Ising model on the honeycomb lattice, with J₁, J₂, J₃ and h

The infinite honeycomb lattice consists of the integer points (x, y) with x − y not divisible by 3, with metric R² = x² + xy + y². Each site has a spin σ = ±1, and H = Σ J σᵢσⱼ − Σ h σᵢ, counting each pair once, with couplings labelled by symmetry class.

class | R² | example | pairs per site
1 | 1 | (1,0) to (0,1) | 3/2
2 | 3 | (2,0) to (0,1) | 3
3 | 4 | (−1,0) to (1,0) | 3/2

Bound the ground-state energy per site, E₀, for (J₁, J₂, J₃, h) = (3, 1, 2, 13), (4, 2, 1, 19), (3, 1, 1, 15), (5, 1, −1, 8) and (1, 1, 1, 6).

With spatial averages M = ⟨σ⟩ and C = ⟨σᵢσⱼ⟩, the energy per site is E = (3/2)J₁C₁ + 3J₂C₂ + (3/2)J₃C₃ − hM. An inequality that holds in every state of a small cluster can be averaged over all the cluster's symmetry images. That makes it a linear constraint on these moments in any configuration, periodic or not. Below, a, b, c, … are the values on a cluster's sites, in order, and brackets give the classes of their pairs. Each step adds a constraint that the last optimum violates, and minimizes E again. The steps were picked from a wider search, with the final certificate known.

For (3, 1, 2, 13), E = −13M + (9/2)C₁ + 3C₂ + 3C₃. Term by term, E ≥ −47/2 at the moments (M, C₁, C₂, C₃) = (1, −1, −1, −1).
On the pair a (1,0), b (0,1) [in class 1], L₁ = ⟨(1−a)(1−b)⟩ = 1 − 2M + C₁ ≥ 0. It was −2 at the last optimum; now linear programming gives E ≥ −29/2 at (1, 1, −1, −1).
On (−1,0), (1,0) [in class 3], L₂ = ⟨(1−a)(1−b)⟩ = 1 − 2M + C₃ ≥ 0. It was −2; now E ≥ −21/2 at (0, −1, −1, −1).
On the triangle a (1,0), b (2,0), c (0,1) [ab, ac in class 1; bc in 2], ⟨(a+b+c)²⟩ = 3 + 4C₁ + 2C₂ ≥ 1, as the sum is odd, so L₃ = 1 + 2C₁ + C₂ ≥ 0. It was −2; now E ≥ −19/2 at (1/2, 0, −1, 0).
On (2,0), (0,1) [in class 2], L₄ = ⟨(1−a)(1−b)⟩ = 1 − 2M + C₂ ≥ 0. It was −1; now E ≥ −47/6 at (1/3, −1/3, −1/3, −1/3).
On the rectangle a (0,−1), b (−1,0), c (1,0), d (0,1) [ab, cd in 1; ac, bd in 2; ad, bc in 3], ⟨(a+b+c+d−1)²⟩ = 5 − 8M + 4C₁ + 4C₂ + 4C₃ ≥ 1, so L₅ = 1 − 2M + C₁ + C₂ + C₃ ≥ 0. It was −2/3; now E ≥ −13/2 at (1/2, 0, 0, 0).
On a (1,0), b (2,0), c (0,1), d (2,1), e (0,2) [ab, ac, bd, ce in 1; ad, ae, bc, de in 2; be, cd in 3], ⟨(a+b+c+d+e−2)²⟩ = 9 − 20M + 8C₁ + 8C₂ + 4C₃ ≥ 1, so L₆ = 2 − 5M + 2C₁ + 2C₂ + C₃ ≥ 0. It was −1/2; now E ≥ −35/6 at (1/3, −1/3, 1/3, −1/3).
The certificate is E + 35/6 = (3/2)L₁ + (4/3)L₂ + (1/3)L₅ + (4/3)L₆, in which no term is negative. From above, a search of periodic cells suggests σ = −1 only at (2,0), (0,1), with periods (3,0), (0,3) (6-site √3×√3 cell). Per cell 6 of 9, 6 of 18 and 6 of 9 pairs are antiparallel, which matches the optimum, so E₀ = −35/6.
Relative to the ordering energy (a uniformly random configuration’s energy minus this one’s), 35/6, the gap went 303%, 149%, 80%, 63%, 34%, 11%, 0, and dropping one constraint reopens it to 20% (L₁), 46% (L₂), 1.6% (L₅) or 11% (L₆). For general couplings the multipliers are (3J₁ − 6J₂)/2 on L₁, (3J₃ + 2h − 6J₁ − 6J₂)/6 on L₂, (6J₁ − 3J₂ + 6J₃ − 2h)/3 on L₅ and (6J₂ + h − 3J₁ − 3J₃)/3 on L₆. Varying J₃ alone, the proof holds for 11/6 ≤ J₃ ≤ 10/3. Above 10/3 the structure is beaten by σ = −1 only where x − y ≡ 1 mod 3 (2-site cell), with moments (0, −1, 1, −1).

For (4, 2, 1, 19), E = −19M + 6C₁ + 6C₂ + (3/2)C₃. With L₁ to L₆, E ≥ −53/6 at (1/3, −1/3, −1/3, 1).
On the centred triangle a (1,−1), b (1,0), c (2,0), d (0,1) [ab, bc, bd in 1; ac, ad, cd in 2], ⟨(a+b+c+d−1)²⟩ = 5 − 8M + 6C₁ + 6C₂ ≥ 1, so L₇ = 2 − 4M + 3C₁ + 3C₂ ≥ 0. It was −4/3; now E ≥ −35/4 at (1/2, 0, 0, 1/2).
On the regular hexagon a (1,0), b (2,0), c (0,1), d (2,1), e (0,2), f (1,2) [ab, ac, bd, ce, df, ef in 1; ad, ae, bc, bf, cf, de in 2; af, be, cd in 3], ⟨(a+b+c+d+e+f−3)²⟩ = 15 − 36M + 12C₁ + 12C₂ + 6C₃ ≥ 1, so L₈ = 7 − 18M + 6C₁ + 6C₂ + 3C₃ ≥ 0. It was −1/2; now E ≥ −17/2 at (1/2, 0, 0, 2/3).
The certificate is E + 17/2 = (9/4)L₁ + (9/4)L₄ + (1/4)L₇ + (1/2)L₈. Take σ = −1 only where 4x − y ≡ 1, 11 mod 12 (8-site cell). Per cell 6 of 12, 12 of 24 and 2 of 12 pairs are antiparallel, which matches the optimum, so E₀ = −17/2.
Relative to the ordering energy, 17/2, the gap went 3.9%, 2.9%, 0, and dropping one constraint reopens it to 12% (L₁), 12% (L₄), 3.9% (L₇) or 2.9% (L₈). The simpler choice of σ = −1 only at (1,0), with periods (3,0), (0,3) (6-site √3×√3 cell) has moments (2/3, 1/3, 1/3, 1/3), so the certificate's nonzero term is L₇ = 4/3, and it lies (1/4)·(4/3) = 1/3 above the lower bound.

For (3, 1, 1, 15), E = −15M + (9/2)C₁ + 3C₂ + (3/2)C₃. With L₁ to L₈, E ≥ −7 at (2/3, 1/3, 1/3, 1/3).
The certificate is E + 7 = 3L₁ + (3/4)L₂ + (3/2)L₄ + (1/4)L₈. Take σ = −1 only at (1,0), with periods (3,0), (0,3) (6-site √3×√3 cell). Per cell 3 of 9, 6 of 18 and 3 of 9 pairs are antiparallel, which matches the optimum, so E₀ = −7.
Relative to the ordering energy, 7, dropping one constraint reopens the gap to 29% (L₁), 14% (L₂), 14% (L₄) or 2.9% (L₈). As C₃ = 1/3 − L₁ + (1/2)L₂ − L₄ + (1/6)L₈, any configuration within ε of E₀ has 1/3 − (2/3)ε ≤ C₃ ≤ 1/3 + (2/3)ε.

For (5, 1, −1, 8), E = −8M + (15/2)C₁ + 3C₂ − (3/2)C₃. With L₁ to L₈, E ≥ −7 at (1/5, −3/5, 1/5, 1).
On (−1,0), (1,0), (0,1) [bc in 1; ac in 2; ab in 3], (b+c−a)² ≥ 1 gives L₉ = 1 + C₁ − C₂ − C₃ ≥ 0. It was −4/5; now E ≥ −29/5 at (1/5, −3/5, 1/5, 1/5).
On a (2,−2), b (0,−1), c (3,−1), d (1,0), e (2,0), f (−1,1), g (0,1), k (2,1), l (0,2), add these lines, whose means follow the arrows:
  −(k + l) − 2(c + f) − 3(e + g) − 4d → −16M
  5(ce + ek + fg + gl) + 3(de + dg) → 26C₁
  3(ck + fl) + 2(cd + df) + dk + dl − (ac + bf) − 2eg − 4kl → 4C₂
  −(ae + bg) − 3(el + gk) → −8C₃
  ag + be − (cg + ef) → 0, in a further class 4, with R² = 7
  af + bc − (cl + fk) → 0, in a further class 5, with R² = 9
Over 2⁹ states the least sum is −18, so L₁₀ = 9 − 8M + 13C₁ + 2C₂ − 4C₃ ≥ 0. It was −4/5; now E ≥ −17/3 at (1/3, −1/3, 1/9, 5/9).
The certificate is E + 17/3 = L₁ + (7/6)L₇ + (5/6)L₉ + (1/6)L₁₀. Take σ = −1 only at (0,−1), (5,0), (0,1), (2,1), (1,3), (1,5), with periods (3,3), (−3,6) (18-site 3×3 cell). Per cell 18 of 27, 24 of 54 and 6 of 27 pairs are antiparallel, which matches the optimum, so E₀ = −17/3.
Relative to the ordering energy, 17/3, the gap went 24%, 2.4%, 0, and dropping one constraint reopens it to 3.4% (L₁), 13% (L₇), 2.4% (L₉) or 2.4% (L₁₀). For general couplings the multipliers are (2J₃ + h − 4J₂)/2 on L₁, (10J₂ + 2h − 6J₁ − 11J₃)/6 on L₇, (8J₂ + 4h − 12J₁ − 25J₃)/6 on L₉ and (3J₁ − 2J₂ + 4J₃ − h)/6 on L₁₀. Varying h alone, the proof holds for 27/4 ≤ h ≤ 9. Above 9 the structure is beaten by σ = −1 only at (0,1), (2,1), with periods (2,2), (−2,4) (8-site 2×2 cell), with moments (1/2, 0, 0, 1).

For (1, 1, 1, 6), E = −6M + (3/2)C₁ + 3C₂ + (3/2)C₃. With L₁ to L₁₀, E ≥ −3 at (1/3, 1/3, −1/3, −1/3).
On a (2,−3), b (0,−2), c (2,−2), d (0,−1), e (1,−1), f (3,−1), g (4,−1), k (1,0), l (2,0), m (−1,1), o (0,1), p (2,1), r (3,1), s (−2,2), t (0,2), u (−1,3), add:
  −2(a + b + g + k + r + s + u) − 3(c + d + f + m + p + t) − 4(e + l + o) → −44M
  ac + bd + ce + de + fg + fl + lp + mo + ms + ot + pr + tu → 12C₁
  ab + ae + be + cd + cf + ck + dk + dm + el + eo + fk + fp + gl + gr + km + kp + kt + lo + lr + mt + os + ou + pt + su → 24C₂
  ad + bc + cl + do + ef + em + fr + gp + lt + mu + op + st → 12C₃
Over 2¹⁶ states the least sum is −20, so L₁₁ = 5 − 11M + 3C₁ + 6C₂ + 3C₃ ≥ 0. It was −2/3; now E ≥ −19/7 at (3/7, 1/3, −1/7, −1/7).
On a (2,−2), b (3,−2), c (0,−1), d (1,−1), e (3,−1), f (4,−1), g (−1,0), k (1,0), l (2,0), m (4,0), o (−1,1), p (0,1), r (2,1), s (3,1), t (0,2), u (1,2), add:
  −3(a + b + c + f + g + m + o + s + t + u) − 5(d + e + p + r) − 7(k + l) → −64M
  ab + ad + be + cd + cg + dk + ef + el + fm + go + kp + lr + ms + op + pt + rs + ru + tu → 18C₁
  ae + ak + bd + bl + ck + co + dg + dl + dp + ek + em + er + fl + fs + gp + ko + kr + kt + lp + ls + lu + mr + pu + rt → 24C₂
  al + bk + cp + de + do + es + fr + gk + ku + lm + lt + pr → 12C₃
Over 2¹⁶ states the least sum is −26, so L₁₂ = 13 − 32M + 9C₁ + 12C₂ + 6C₃ ≥ 0. It was −2/7; now E ≥ −46/17 at (7/17, 19/51, −3/17, −3/17).
On a cluster of 16 sites, optimized weights (not listed), checked on all 2¹⁶ states, give L₁₃ = 16 − 36M + 7C₁ + 17C₂ + 8C₃ ≥ 0. It was −32/51; now E ≥ −174/65 at (23/65, 7/39, −5/39, −19/65).
The certificate is E + 174/65 = (3/130)L₂ + (21/65)L₁₁ + (3/130)L₁₂ + (3/65)L₁₃. Take σ = −1 only where x + y ≡ 0 mod 3 (6-site √3×√3 cell). Per cell 4 of 9, 12 of 18 and 4 of 9 pairs are antiparallel, and the moments are (1/3, 1/9, −1/3, 1/9), so −174/65 ≤ E₀ ≤ −8/3. The gap, (3/130)·(4/9) = 2/195, comes from L₂ = 4/9. The search did not close it.
Relative to the ordering energy, 8/3, the gap went 13%, 1.8%, 1.5%, 0.38%, and dropping one constraint widens it to 0.50% (L₂), 5.5% (L₁₁), 0.45% (L₁₂) or 1.5% (L₁₃). The simpler choice of σ = −1 only where x − y ≡ 1, 2 mod 6 (4-site cell) has moments (0, 1/3, −1/3, −1), so the certificate's nonzero terms are L₁₁ = 1, L₁₂ = 6 and L₁₃ = 14/3, and it lies (21/65)·1 + (3/130)·6 + (3/65)·(14/3) = 44/65 above the lower bound.

The searches whose results were kept took 4 s.